Building the Kantorovich potential of three electrons on 7 sites of a triangular lattice

A finite lattice model has three electrons, at most one per site. Along two unit vectors at 60°, the sites are A (2,0), B (3,0), C (0,1), D (1,1), E (2,1), F (3,1), G (1,2):

     A B
  C D E F
     G

The screened pair energy 200 exp(−r/2)/r is rounded to w = 121, 49, 37, 20, 15 at squared distances r² = 1, 3, 4, 7, 9. The mean occupations are ρ = A 0.7, B 0.15, C 0.45, D 0.7, E 0.15, F 0.7, G 0.15. A plan is a mixture of configurations (lists of occupied sites) with these means, and V is the least mean repulsion of any plan. No quantum state with these occupations has less.

The pair energies are
    B  C   D   E   F   G
A 121 49 121 121  49  49
B     20  49 121 121  37
C        121  37  15  49
D            121  37 121
E                121 121
F                     49

Given any potential u on the sites, call a configuration's repulsion minus its sum of u its net energy. If c is the lowest of the 35 net energies, averaging gives V ≥ c + Σ u_i ρ_i. Start from the Hartree potential Σ_{j≠i} w_ij ρ_j, rounded: u = A 185, B 236, C 145, D 209, E 307, F 111, G 199. The lowest is BCE, with c = 178 − 236 − 145 − 307 = −510, so V ≥ −510 + 530.05 = 20.05.

If every lowest configuration has at most k electrons in a set S, but ρ(S) > k, raising u on S by δ gains δ(ρ(S) − k), until a fuller configuration ties. Each step scans many sets for an S with a large gain. It lists the configurations that are lowest, then one that ties with them soonest and its present net energy.
1. S = ACDF has ρ = 2.55 but gets 1 from BCE. ACE has 2 there, at 207 − 185 − 145 − 307 = −430, so δ = 80. Now u = (265, 236, 225, 289, 307, 191, 199), c = −590, V ≥ 144.05.
2. S = DFG has ρ = 1.55 but gets none from ACE, BCE. ACF has 1 there, at 113 − 265 − 225 − 191 = −568, so δ = 22. Now u = (265, 236, 225, 311, 307, 213, 221), c = −590, V ≥ 178.15.
3. S = DG has ρ = 0.85 but gets none from ACE, ACF, BCE. ADF has 1 there, at 207 − 265 − 311 − 213 = −582, so δ = 8. Now u = (265, 236, 225, 319, 307, 213, 229), c = −590, V ≥ 184.95.
4. S = G has ρ = 0.15 but gets none from ACE, ACF, ADF, BCD, BCE. BCG has 1 there, at 106 − 236 − 225 − 229 = −584, so δ = 6. Now u = (265, 236, 225, 319, 307, 213, 235), c = −590, V ≥ 185.85.
5. S = CDEFG has ρ = 2.15 but gets 2 from ACE, ACF, ADF, BCD, BCE, BCG. CDF has 3 there, at 173 − 225 − 319 − 213 = −584, so δ = 6. Now u = (265, 236, 231, 325, 313, 219, 241), c = −602, V ≥ 186.75.

The lowest configurations can now be mixed into ρ, and such a plan attains the bound:
probability | configuration | repulsion | sum of u
0.55 | ADF | 121 + 49 + 37 = 207 | 809
0.15 | ACE | 49 + 121 + 37 = 207 | 809
0.15 | BCG | 20 + 37 + 49 = 106 | 708
0.15 | CDF | 121 + 15 + 37 = 173 | 775
Hence V = 0.55·207 + 0.15·207 + 0.15·106 + 0.15·173 = 186.75, which is 78.05 below the mean field, Σ_{i<j} w_ij ρ_i ρ_j ≈ 264.8. Relative to that 78.05, the gap was 214% initially, 55% after step 1, 2.3% after step 3 and 1.2% after step 4.

An error in the potential leaves the bound valid, at this price:
change | a lowest configuration | change in c | change in Σ u_i ρ_i | loss
u_A + 5 | ACE | −5 | 3.5 | 1.5
u_A − 5 | BCD | 0 | −3.5 | 3.5
u_D + 5 | ADF | −5 | 3.5 | 1.5
u_D − 5 | ACE | 0 | −3.5 | 3.5
u_F + 5 | ACF | −5 | 3.5 | 1.5
u_F − 5 | ACE | 0 | −3.5 | 3.5
u_C + 5 | ACE | −5 | 2.25 | 2.75
u_C − 5 | ADF | 0 | −2.25 | 2.25